Charge transfer with five strictly correlated electrons on 10 sites of a honeycomb lattice

A finite lattice model has five electrons, at most one per site. Along two unit vectors at 60°, the sites are A (3,0), B (4,0), C (1,1), D (2,1), E (4,1), F (0,2), G (2,2), H (3,2), J (1,3), K (1,4):

      A B
   C D   E
  F   G H
     J
      K

The screened pair energy 100 exp(−r/3)/r is rounded to w = 72, 32, 26, 16, 12, 9, 8 at squared distances r² = 1, 3, 4, 7, 9, 12, 13. For 0 ≤ x ≤ 1 the mean occupations are ρ = A 0.6, B 1 − x, C 0.3, D x, E 0.3, F 0.8, G 0.5, H 0.3, J 0.8, K 0.4. A plan is a mixture of configurations (lists of occupied sites) with these means, and V(x) is the least mean repulsion of any plan.

The pair energies are
   B  C  D  E  F  G  H  J  K
A 72 32 72 32 16 32 26 16  9
B    16 32 72  9 26 32 12  8
C       72 12 72 32 16 26 12
D          26 32 72 32 32 16
E              8 32 72 16 12
F                26 12 32 16
G                   72 72 32
H                      32 26
J                         72

Lower bounds. For a potential u on the sites, let c be the least of repulsion minus summed u over the 252 configurations. Averaging over a plan gives V(x) ≥ c + Σ u_i ρ_i(x), a line of slope u_D − u_B. Each u below is optimal at the stated x, and a configuration that attains c is in brackets.
1. At x = 0, u = (14, 37, 14, 12, 6, 8, 54, 0, 68, 1) has c = 313 − 181 = 132 (ABFGJ) and Σuρ = 139.6 − 25x, so V ≥ 271.6 − 25x.
2. At x = 1, u = (57, 0, 113, 159, 3, 69, 143, 43, 126, 47) has c = 356 − 508 = −152 (ACFGJ) and Σuρ = 328.2 + 159x, so V ≥ 176.2 + 159x.
3. Lines 1 and 2 cross at x ≈ 0.52, where u = (76, 31, 64, 99, 0, 44, 108, 29, 100, 33) has c = 313 − 359 = −46 (ABFGJ) and Σuρ = 286.9 + 68x, so V ≥ 240.9 + 68x.
4. Lines 1 and 3 cross at x ≈ 0.33, where u = (61, 31, 64, 72, 0, 44, 95, 28, 99, 32) has c = 313 − 330 = −17 (ABFGJ) and Σuρ = 269.9 + 41x, so V ≥ 252.9 + 41x.
5. Lines 2 and 3 cross at x ≈ 0.71, where u = (52, 0, 88, 130, 1, 54, 118, 23, 110, 34) has c = 302 − 369 = −67 (ACEGJ) and Σuρ = 268.6 + 130x, so V ≥ 201.6 + 130x.
6. Lines 1 and 4 cross at x ≈ 0.28, where u = (19, 38, 22, 20, 7, 12, 57, 0, 71, 4) has c = 313 − 197 = 116 (ABFGJ) and Σuρ = 154.6 − 18x, so V ≥ 270.6 − 18x.
7. Lines 3 and 4 cross at x ≈ 0.44, where u = (76, 31, 64, 87, 0, 44, 95, 28, 99, 32) has c = 313 − 345 = −32 (ABFGJ) and Σuρ = 278.9 + 56x, so V ≥ 246.9 + 56x.
8. Lines 3 and 5 cross at x ≈ 0.63, where u = (45, 0, 74, 109, 1, 54, 118, 30, 110, 34) has c = 302 − 348 = −46 (ACEGJ) and Σuρ = 262.3 + 109x, so V ≥ 216.3 + 109x.
9. Lines 2 and 5 cross at x ≈ 0.88, where u = (55, 0, 92, 136, 3, 57, 123, 25, 113, 36) has c = 302 − 386 = −84 (ACEGJ) and Σuρ = 280.9 + 136x, so V ≥ 196.9 + 136x.
10. Lines 1 and 6 cross at x ≈ 0.14, where u = (18, 37, 18, 16, 6, 8, 54, 0, 68, 1) has c = 313 − 185 = 128 (ABFGJ) and Σuρ = 143.2 − 21x, so V ≥ 271.2 − 21x.
11. Lines 5 and 9 cross at x ≈ 0.78, where u = (54, 0, 90, 134, 3, 56, 122, 25, 112, 36) has c = 302 − 381 = −79 (ACEGJ) and Σuρ = 277.6 + 134x, so V ≥ 198.6 + 134x.

Upper bounds. At both ends, and wherever the highest line changes, a plan attains it:
x = 0: 0.2 ABFGJ + 0.2 ABFGK + 0.2 ABFHJ + 0.2 BCEJK + 0.1 BCFHJ + 0.1 BEFGJ costs 0.2·313 + 0.2·246 + 0.2·259 + 0.2·258 + 0.1·259 + 0.1·305 = 271.6.
Lines 1 and 10, x = 0.4/4 = 0.1: 0.2 ABFGJ + 0.2 ABFGK + 0.2 BCEJK + 0.1 ABFHJ + 0.1 AEFGJ + 0.1 BCFHJ + 0.1 BDFHJ costs 0.2·313 + 0.2·246 + 0.2·258 + 0.1·259 + 0.1·282 + 0.1·259 + 0.1·257 = 269.1.
Lines 10 and 6, x = 0.6/3 = 0.2: 0.2 ABFGJ + 0.2 ABFGK + 0.2 BDFHJ + 0.1 ACEJK + 0.1 AEFGJ + 0.1 BCEJK + 0.1 BCFHJ costs 0.2·313 + 0.2·246 + 0.2·257 + 0.1·239 + 0.1·282 + 0.1·258 + 0.1·259 = 267.
Lines 6 and 4, x = 17.7/59 = 0.3: 0.3 BDFHJ + 0.2 ABFGJ + 0.2 ACEJK + 0.1 ABFGK + 0.1 AEFGJ + 0.1 BCFGK costs 0.3·257 + 0.2·313 + 0.2·239 + 0.1·246 + 0.1·282 + 0.1·249 = 265.2.
Lines 4 and 7, x = 6/15 = 0.4: 0.3 BDFHJ + 0.1 ABFGJ + 0.1 ABFGK + 0.1 ACEGJ + 0.1 ACEJK + 0.1 ACFGK + 0.1 AEFGJ + 0.1 BDFJK costs 0.3·257 + 0.1·313 + 0.1·246 + 0.1·302 + 0.1·239 + 0.1·279 + 0.1·282 + 0.1·261 = 269.3.
Lines 7 and 3, x = 6/12 = 0.5: 0.2 ACEGJ + 0.2 BDFHJ + 0.2 BDFJK + 0.1 ABFGK + 0.1 ACFGK + 0.1 ADFHJ + 0.1 AEFGJ costs 0.2·302 + 0.2·257 + 0.2·261 + 0.1·246 + 0.1·279 + 0.1·302 + 0.1·282 = 274.9.
Lines 3 and 8, x = 24.6/41 = 0.6: 0.2 ACEGJ + 0.2 ADFHJ + 0.2 BDFJK + 0.1 ACFGK + 0.1 AEFGJ + 0.1 BDFGK + 0.1 BDFHJ costs 0.2·302 + 0.2·302 + 0.2·261 + 0.1·279 + 0.1·282 + 0.1·269 + 0.1·257 = 281.7.
Lines 8 and 5, x = 14.7/21 = 0.7: 0.3 ADFHJ + 0.2 ACEGJ + 0.1 ACFGK + 0.1 BDFGJ + 0.1 BDFGK + 0.1 BDFJK + 0.1 DEFJK costs 0.3·302 + 0.2·302 + 0.1·279 + 0.1·345 + 0.1·269 + 0.1·261 + 0.1·262 = 292.6.
Lines 5 and 11, x = 3/4 = 0.75: 0.3 ADFHJ + 0.15 ACEGJ + 0.15 BDFGJ + 0.1 ACFGK + 0.1 BDFGK + 0.1 DEFJK + 0.05 ADFJK + 0.05 CDEJK costs 0.3·302 + 0.15·302 + 0.15·345 + 0.1·279 + 0.1·269 + 0.1·262 + 0.05·313 + 0.05·296 = 299.1.
Lines 11 and 9, x = 1.7/2 = 0.85: 0.3 ADFHJ + 0.15 BDFGJ + 0.15 CDEJK + 0.1 ACFGK + 0.1 ADFGK + 0.1 DEFGJ + 0.05 ACEGJ + 0.05 ADFJK costs 0.3·302 + 0.15·345 + 0.15·296 + 0.1·279 + 0.1·323 + 0.1·348 + 0.05·302 + 0.05·313 = 312.5.
Lines 9 and 2, x = 20.7/23 = 0.9: 0.3 ADFHJ + 0.2 ADFGK + 0.2 CDEJK + 0.1 ACFGJ + 0.1 BDFGJ + 0.1 DEFGJ costs 0.3·302 + 0.2·323 + 0.2·296 + 0.1·356 + 0.1·345 + 0.1·348 = 319.3.
x = 1: 0.2 ADFGJ + 0.2 ADFGK + 0.2 ADFHJ + 0.2 CDEJK + 0.1 CDFHJ + 0.1 DEFGJ costs 0.2·402 + 0.2·323 + 0.2·302 + 0.2·296 + 0.1·358 + 0.1·348 = 335.2.
Mixing neighbouring plans attains it in between, so V is exact throughout. Its greatest sag below its end-to-end chord is 28.5, and relative to that the largest gap was 61% with 2 lines, 17% with 3 or 4, 4.9% with 5 to 7, 1.9% with 8, 0.60% with 9 and 0.47% with 10.

At a kink two potentials are optimal, so their difference stops a combination of counts n from fluctuating:
x | slope | in every optimal plan
0.1 | −25 → −21 | n(ACD) = 1
0.2 | −21 → −18 | 3n(CDF) + 2n(GJK) − n(H) = 7, and also n(ABEH) = 2
0.3 | −18 → 41 | 24n(D) + 14n(AC) + 10n(G) + 4n(F) − 35n(BE) = −7, and also n(BE) = 1
0.4 | 41 → 56 | n(AD) = 1
0.5 | 56 → 68 | 13n(G) + 12n(D) + n(HJK) = 14, and also n(DG) = 1
0.6 | 68 → 109 | 41n(AB) + 9n(EHK) = 50
0.7 | 109 → 130 | 3n(D) + 2n(C) + n(A) − n(H) = 3, and also n(CD) = 1
0.75 | 130 → 134 | n(DG) − n(B) = 1
0.85 | 134 → 136 | 2n(CD) + n(AFGJ) = 5
0.9 | 136 → 159 | 23n(D) + 21n(C) + 20n(G) + 18n(H) + 13n(J) + 12n(F) + 11n(K) + 2n(A) = 68, and also n(ABE) = 1
For any bias b between −18 and 41, V(x) − bx is least at x = 0.3.